Ground state of 11 particles with the Coulomb repulsion 1/r on an oblate spheroid

11 identical classical particles lie on the spheroid ρ² + (z/0.25)² = 1 (ρ is the distance from the z axis). Each of the 55 pairs adds v = 1/r, with r the straight-line distance. Enclose the lowest energy E₀ over all configurations.

Bounds are rounded outwards (lower ones down, upper ones up). Gaps come from the printed bounds.

The tangent in r² at r = 1.48 gives v ≥ 1.0135 − 0.15424r² (rounded outwards). All points lie in a ball of squared radius 1, so Σ_pairs r² ≤ 121, and E₀ ≥ 37.0. A regular 11-gon at ρ = 1 has the distances 0.563, 1.081, 1.511, 1.819, 1.98. Unrounded, they give v = 1.7747, 0.92483, 0.66159, 0.54967, 0.50514, so E₀ ≤ 48.576.

The best of 600 numerical descents (point group C10v), with its particles grouped by place on the meridian, and with distances and energies from the unrounded positions:
particles | ρ | z | azimuths φ (°) | nearest r | Σv within
1 | 0 | 0.25 | – | 1.031 | 0
10 | 1 | −0.003 | 0 36 72 108 144 180 216 252 288 324 | 0.618 | 38.6273
Pairs between rows add 9.6952. The total, verified and rounded up, gives E₀ ≤ 48.3225.

Let K(x, x′) = Σ_m K_m(s, s′) cos m(φ − φ′), s being the place on the meridian. If each K_m is a positive semidefinite form in a few functions of s, then Σ_ij K, with i = j included, is a sum of squares. Subtracting it and sharing the one-body terms among the pairs gives E₀ ≥ 55 min [v − 2K(x, x′) + W(x) + W(x′)] with W = −K(x, x)/10. With functions adapted to the trial configuration above, a semidefinite program picks K at sampled positions, and the minimum is then bounded rigorously on small cells that cover all positions. Its dual, the relaxed optimum, is a pair distribution that no configuration need have. The table gives its (uncertified) particle count and mean z in zones cut midway between the rows above, omitting zones with under 0.01 and merging neighbours whose means nearly coincide. Gaps are relative to 11a|v′(a)| = 17.8, with a = 0.618 the median nearest distance.
functions for m = 0, 1, … | relaxed optimum | lower bound | gap | seconds
3 1 1 | 11 at ≈0 | 41.91 | 36% | 4.6
4 2 1 1 1 | 11 at ≈0 | 46.38 | 11% | 5.3
6 3 3 2 1 1 1 1 | 0.49 at 0.25, 10.51 at −0.01 | 48.2657 | 0.32% | 6.9
8 5 5 4 3 3 2 1 1 1 | 0.81 at 0.25, 10.19 at −0.01 | 48.3200 | 0.014% | 8.7

A harmonic costs nothing on a thin ring where its own sum vanishes. On the trial's largest row, the unrounded angles give Σ_ij cos m(φ − φ′) = 0 for m = 1 to 9. Most of the best kernel's gap of 0.0025 is lost in passing from sampled positions to whole cells.

The number n of particles with z > 0.25 cos(3π/16) ≈ 0.208 is 1 in the trial and 0.81 in the best kernel's relaxed optimum. Once n is fixed, pairs with two, one or no particles there can have separate minima. For n = 1 a new kernel gives 10 × 0.932968 + 45 × 0.8663702 ≥ 48.3163. One more kernel is made for n = 0 and one for n = 2 to 11 together (25 s in all), and each n takes the best bound from any kernel, the earlier ones included:
n | E, at least
0 to 1 | 48.3200
2 | 49.2189
3 | 50.2170
4 to 11 | 51.1184
Bounds above 48.3225 rule out all but n = 0 and 1 for a ground state. In all, 48.3200 ≤ E₀ ≤ 48.3225, a gap of 0.014% against the tangent's 64%.